Casimir bounds for a Heisenberg magnet on a strip of six triangles

Site i has spin sᵢ and spin vector Sᵢ (ħ = 1). Enclose the lowest eigenvalue E₀ of
  (a) H = S₁·S₂ + S₁·S₃ + S₂·S₃ + S₂·S₄ + S₃·S₄ + S₃·S₅ + S₄·S₅ + S₄·S₆ + S₅·S₆ + S₅·S₇ + S₆·S₇ + S₆·S₈ + S₇·S₈, with spin 1/2 on sites 1, 2, 4, 5, 7 and 8; 5/2 on sites 3 and 6
  (b) H = S₁·S₂ + 2S₁·S₃ + 2S₂·S₃ + S₂·S₄ + 2S₃·S₄ + 2S₃·S₅ + S₄·S₅ + 2S₄·S₆ + 2S₅·S₆ + S₅·S₇ + 2S₆·S₇ + 2S₆·S₈ + S₇·S₈, with all spins 1/2

Bounds are rounded outwards (lower ones down, upper ones up). Percentages come from the rounded numbers as printed.

(a) Giving each term its own lowest eigenvalue, E₀ ≥ −71/4. Larger blocks can do better, and the addition of angular momenta solves some of them.

If the spins of two groups of sites add up to p ≥ q, the scalar product of their spin vectors is at least −q(p + 1). Allowing stars (a site with some of its neighbours), write H as the sum of the left sides in
  (1/2)S₁·(S₂ + S₃) ≥ −(1/2)·(1/2)·4 = −1
  (1/2)S₂·(S₁ + S₃) ≥ −1
  (1/2)S₃·(S₁ + S₂) ≥ −(1/2)·1·(7/2) = −7/4
  S₄·(S₂ + S₃ + S₅ + S₆) ≥ −(1/2)·7 = −7/2
  (1/2)S₅·(S₃ + S₆) ≥ −(1/2)·(1/2)·6 = −3/2
  (1/2)S₅·(S₃ + S₆ + S₇) ≥ −(1/2)·(1/2)·(13/2) = −13/8
  (1/2)S₆·(S₇ + S₈) ≥ −7/4
  (1/2)S₇·(S₅ + S₆ + S₈) ≥ −(1/2)·(1/2)·(9/2) = −9/8
  (1/2)S₈·(S₆ + S₇) ≥ −1
The shared terms add up: 1/2 + 1/2 = 1 for S₁·S₂, S₁·S₃, S₂·S₃, S₃·S₅, S₅·S₆, S₅·S₇, S₆·S₇, S₆·S₈, S₇·S₈. So E₀ ≥ −57/4 = −14.25.

Over all pairs of a group with total spin S, Σ Sᵢ·Sⱼ = [S(S+1) − Σ sᵢ(sᵢ+1)]/2. Allowing fully connected groups, write H as the sum of the left sides in
  S₄·(S₂ + S₃ + S₆) ≥ −(1/2)·(13/2) = −13/4
  S₅·(S₃ + S₄ + S₆ + S₇) ≥ −7/2
  S₁·S₂ + S₁·S₃ + S₂·S₃ ≥ (15/4 − 2·(3/4) − 35/4)/2 = −13/4
  S₆·S₇ + S₆·S₈ + S₇·S₈ ≥ (15/4 − 35/4 − 2·(3/4))/2 = −13/4
So E₀ ≥ −53/4 = −13.25. Allowing bipartite blocks (two groups with every bond between them) gains nothing.

For an upper bound, take the state with
  S₁ + S₂ + S₅ (spin 3/2) and S₃ coupled to spin 1 up, with scalar product −21/4 and ⟨S₁ᶻ⟩ = ⟨S₂ᶻ⟩ = ⟨S₅ᶻ⟩ = −1/4, ⟨S₃ᶻ⟩ = 7/4
  S₄ + S₇ + S₈ (spin 3/2) and S₆ coupled to spin 1 up, with scalar product −21/4 and ⟨S₄ᶻ⟩ = ⟨S₇ᶻ⟩ = ⟨S₈ᶻ⟩ = −1/4, ⟨S₆ᶻ⟩ = 7/4
In a group of sites at its largest spin p, Sᵢ acts as sᵢ/p times the group's spin, and an inner bond gives sᵢsⱼ. The moments follow from a rule: if spins p and q are coupled to total spin S with Sᶻ = S, the first has the mean z component [S(S+1) + p(p+1) − q(q+1)]/(2S + 2). A bond between separate factors of the state gives ⟨Sᵢᶻ⟩⟨Sⱼᶻ⟩. This gives ⟨H⟩ = 1/4 − 7/4 − 7/4 + (−1/4)·(−1/4) + (7/4)·(−1/4) − 7/4 + (−1/4)·(−1/4) − 7/4 + (−1/4)·(7/4) + (−1/4)·(−1/4) − 7/4 − 7/4 + 1/4 = −171/16 = −10.6875.

Hence −13.25 ≤ E₀ ≤ −10.6875, a gap of 24% of the trial energy's depth below the spectrum's mean (at 0). Numerically (uncertified) E₀ ≈ −11.5397, so the lower bound has 67% of the slack.

(b) Term by term, E₀ ≥ −63/4.

Allowing stars, write H as the sum of the left sides in
  (1/2)S₁·(S₂ + S₃) ≥ −(1/2)·(1/2)·2 = −1/2
  (1/2)S₂·(S₁ + S₃ + S₄) ≥ −(1/2)·(1/2)·(5/2) = −5/8
  (3/2)S₃·(S₁ + S₂ + S₄ + S₅) ≥ −(3/2)·(1/2)·3 = −9/4
  (1/2)S₄·(S₂ + S₃ + S₅ + S₆) ≥ −(1/2)·(1/2)·3 = −3/4
  (1/2)S₅·(S₃ + S₄ + S₆ + S₇) ≥ −3/4
  (3/2)S₆·(S₄ + S₅ + S₇ + S₈) ≥ −9/4
  (1/2)S₇·(S₅ + S₆ + S₈) ≥ −5/8
  (1/2)S₈·(S₆ + S₇) ≥ −1/2
Here 1/2 + 1/2 = 1 for S₁·S₂, S₂·S₄, S₄·S₅, S₅·S₇, S₇·S₈; 1/2 + 3/2 = 2 for S₁·S₃, S₂·S₃, S₄·S₆, S₅·S₆; 3/2 + 1/2 = 2 for S₃·S₄, S₃·S₅, S₆·S₇, S₆·S₈. So E₀ ≥ −33/4 = −8.25.

Allowing fully connected groups, write H as the sum of the left sides in
  (1/2)S₃·(S₁ + S₄ + S₅) ≥ −5/8
  (1/2)S₃·(S₁ + S₂ + S₄ + S₅) ≥ −3/4
  (1/2)S₄·(S₂ + S₆) ≥ −1/2
  (1/2)S₅·(S₃ + S₆ + S₇) ≥ −5/8
  (1/2)S₆·(S₄ + S₈) ≥ −1/2
  (1/2)S₆·(S₄ + S₅ + S₇ + S₈) ≥ −3/4
  S₁·S₂ + S₁·S₃ + S₂·S₃ ≥ (3/4 − 3·(3/4))/2 = −3/4
  (1/2)[S₂·S₃ + S₂·S₄ + S₃·S₄] ≥ (1/2)(3/4 − 3·(3/4))/2 = −3/8
  (1/2)[S₃·S₄ + S₃·S₅ + S₄·S₅] ≥ −3/8
  (1/2)[S₄·S₅ + S₄·S₆ + S₅·S₆] ≥ −3/8
  (1/2)[S₅·S₆ + S₅·S₇ + S₆·S₇] ≥ −3/8
  S₆·S₇ + S₆·S₈ + S₇·S₈ ≥ −3/4
Here 1/2 + 1/2 + 1 = 2 for S₁·S₃, S₆·S₈, S₆·S₇; 1/2 + 1/2 + 1/2 + 1/2 = 2 for S₃·S₄, S₃·S₅, S₄·S₆, S₅·S₆; 1/2 + 1 + 1/2 = 2 for S₂·S₃; 1/2 + 1/2 = 1 for S₂·S₄, S₅·S₇, S₄·S₅. So E₀ ≥ −27/4 = −6.75. Allowing bipartite blocks gains nothing.

For an upper bound, take 4a + 4b + 3c − 2d, where a = (1,2)(3,4)(5,6)(7,8), b = (1,2)(3,5)(4,6)(7,8), c = (1,3)(2,4)(5,7)(6,8), d = (1,4)(2,3)(5,8)(6,7) are products of singlets (↑↓ − ↓↑)/√2. Between two of them, Sᵢ·Sⱼ is −3/4 or 3/4 times the overlap if their bonds link i to j in an odd or even number of steps, and otherwise 0. So
  ⟨a|H|a⟩ = (3/4)(−1 − 2 − 2 − 1) = −9/2
  ⟨a|b⟩ = 1/2, ⟨a|H|b⟩ = (3/8)(−1 − 2 − 2 + 1 − 2 − 2 − 1) = −27/8
  ⟨a|c⟩ = 1/4, ⟨a|H|c⟩ = (3/16)(−1 − 2 + 2 − 1 − 2 − 2 − 1 + 2 − 2 − 1) = −3/2
  ⟨a|d⟩ = 1/4, ⟨a|H|d⟩ = (3/16)(−1 + 2 − 2 + 1 − 2 − 2 + 1 − 2 + 2 − 1) = −3/4
  ⟨b|H|b⟩ = (3/4)(−1 − 2 − 2 − 1) = −9/2
  ⟨b|c⟩ = 1/8, ⟨b|H|c⟩ = (3/32)(−1 − 2 + 2 − 1 − 2 − 2 + 1 − 2 − 2 − 1 + 2 − 2 − 1) = −33/32
  ⟨b|d⟩ = 1/8, ⟨b|H|d⟩ = (3/32)(−1 + 2 − 2 + 1 − 2 − 2 + 1 − 2 − 2 + 1 − 2 + 2 − 1) = −21/32
  ⟨c|H|c⟩ = (3/4)(−2 − 1 − 1 − 2) = −9/2
  ⟨c|d⟩ = 1/4, ⟨c|H|d⟩ = (3/16)(1 − 2 − 2 − 1 + 2 + 2 − 1 − 2 − 2 + 1) = −3/4
  ⟨d|H|d⟩ = (3/4)(−2 − 2) = −3
and ⟨H⟩ = [16·(−9/2) + 32·(−27/8) + 24·(−3/2) − 16·(−3/4) + 16·(−9/2) + 24·(−33/32) − 16·(−21/32) + 9·(−9/2) − 12·(−3/4) + 4·(−3)]/[16 + 32·(1/2) + 24·(1/4) − 16·(1/4) + 16 + 24·(1/8) − 16·(1/8) + 9 − 12·(1/4) + 4] = −1335/244 ≤ −5.4713.

Hence −6.75 ≤ E₀ ≤ −5.4713, a gap of 23% of the trial energy's depth below the spectrum's mean (at 0). Numerically E₀ ≈ −5.5651, so the lower bound has 93% of the slack.